Rydberg blockade on a 13-site patch of the maple-leaf lattice, at detuning Δ = 2

13 atoms sit on a triangular grid of spacing 1 (dots are empty):
 .   1   2   .
   3   4   5
 6   .   7   8
   9  10  11
 .  12  13   .
A radius of 1.3 blockades 23 pairs: 1–2, 1–3, 1–4, 2–4, 2–5, 3–4, 3–6, 4–5, 4–7, 5–7, 5–8, 6–9, 7–8, 7–10, 7–11, 8–11, 9–10, 9–12, 10–11, 10–12, 10–13, 11–13, 12–13. No such pair may be doubly excited. In units of half the Rabi frequency, H = −Σ σˣᵢ − Δk on the allowed configurations, where k counts excited atoms and Δ = 2. Bound the lowest energy E₀.

Bounds, including those on Hψ/ψ, ⟨k⟩ and the cliques' levels, are rounded outwards (lower ones down, upper ones up). Widths come from the printed bounds.

Keeping the blockade only inside the cliques {1,2,4}, {3,6}, {5,7,8}, {9,10,12}, {11,13} enlarges the space, which can only lower the energy. Each clique is then a superatom whose drive grows as √size, with lowest level −(2 + √(4 + 4×3))/2 = −3 and −(2 + √(4 + 4×2))/2 > −2.733, so E₀ ≥ −3×3 − 2×2.733 = −14.466.

Off-diagonal elements are ≤ 0, so E₀ ≥ min Hψ/ψ for any ψ > 0 (Barta). The N(k) configurations with k excitations leave at most F(k) atoms free to be excited. Take ψ = 1.11ᵏ. Then Hψ/ψ (last column) is lowest for an excited set that leaves the most free:
k | N | such a set | its free atoms | F | −k/1.11 − 2k − 1.11F ≥
0 | 1 | {} | {1…13} | 13 | −14.43
1 | 13 | {6} | {1,2,4,5,7,8,10,11,12,13} | 10 | −14.01
2 | 55 | {1,6} | {5,7,8,10,11,12,13} | 7 | −13.58
3 | 87 | {1,5,6} | {10,11,12,13} | 4 | −13.15
4 | 44 | {2,3,9,13} | {7,8} | 2 | −13.83
5 | 3 | {1,5,6,11,12} | {} | 0 | −14.51
So this ψ gives E₀ ≥ −14.51. From above, ψ = 1.4ᵏ weights the rows by N×1.96ᵏ ≈ 1, 25.5, 211, 655, 649, 86.8. The unrounded weights give ⟨k⟩ ≥ 3.342, so E₀ ≤ −(2 + 2/1.4)⟨k⟩ ≤ −11.45.

Now let ψ be any function of k. Barta gives E₀ ≥ −13.78 if every ratio r(k) = ψ(k+1)/ψ(k) has F(k)r(k) ≤ 13.78 − 2k − k/r(k−1). Rounding each down:
  r(0) = 13.78/13 → 1.06
  r(1) = (13.78 − 2 − 1/1.06)/10 → 1.083
  r(2) = (13.78 − 4 − 2/1.083)/7 → 1.133
  r(3) = (13.78 − 6 − 3/1.133)/4 → 1.283
  r(4) = (13.78 − 8 − 4/1.283)/2 → 1.331
and finally 13.78 − 10 − 5/1.331 ≈ 0.023 ≥ 0. This is a tridiagonal eigenproblem with squared off-diagonals (k+1)F(k) = 13, 20, 21, 16, 10. Rayleigh's upper bound replaces F(k) by its mean (k+1)N(k+1)/N(k), giving 13, 2²×55/13 ≈ 16.9, 3²×87/55 ≈ 14.2, 4²×44/87 ≈ 8.09, 5²×3/44 ≈ 1.70.

Or each excited atom brings its own factor:
atoms | neighbours | factor | true occupation ≈
6 | 6: {3,9} | 1.28 | 0.01
1, 12 | 1: {2,3,4} | 1.2 | 0.01
2, 13 | 2: {1,4,5} | 1.29 | 0.82
3, 9 | 3: {1,4,6} | 1.29 | 0.82
8 | 8: {5,7,11} | 0.97 | 0.40
5, 11 | 5: {2,4,7,8} | 1.2 | 0.01
4, 10 | 4: {1,2,3,5,7} | 0.46 | 0.003
7 | 7: {4,5,8,10,11} | 0.97 | 0.37
Of the 203 configurations, none is worse than the first of these three:
  {4,6,8,10} excited, none free: −8 − 2/0.46 − 1/1.28 − 1/0.97 ≥ −14.161
  {2,3,8,9,13} excited, none free: −10 − 4/1.29 − 1/0.97 ≥ −14.132
  {2,3,7,9,13} excited, none free: −10 − 4/1.29 − 1/0.97 ≥ −14.132
So E₀ ≥ −14.161, against −14.51 with one factor.

Barta's and Rayleigh's bounds, each optimized separately, with parameters counted after symmetry and widths relative to the 2.4538 that driving provably gains below −10:
  ψ(k), from the two tridiagonal eigenvalues (5 parameters): [−13.7731, −11.6369], 87%
  a factor per excited atom (8 parameters): [−14.1201, −12.4466], 68%
  × a function of k (12 parameters): [−13.0949, −12.4485], 26%
  × a factor per free atom (20 parameters): [−12.6074, −12.4525], 6.3%
  × pair factors at distance 2 in the blockade graph (28 parameters): [−12.5601, −12.4527], 4.4%
  eigenvector (all 203 configurations): [−12.4539, −12.4538]

Eigenvectors also give E₀ ≥ −11.4534 at Δ = 1.75 and −13.4965 at 2.25. By concavity in Δ, the ground state's ⟨k⟩ lies between 4(12.4538 − 11.4534) = 4.0016 and 4(13.4965 − 12.4538) = 4.1708.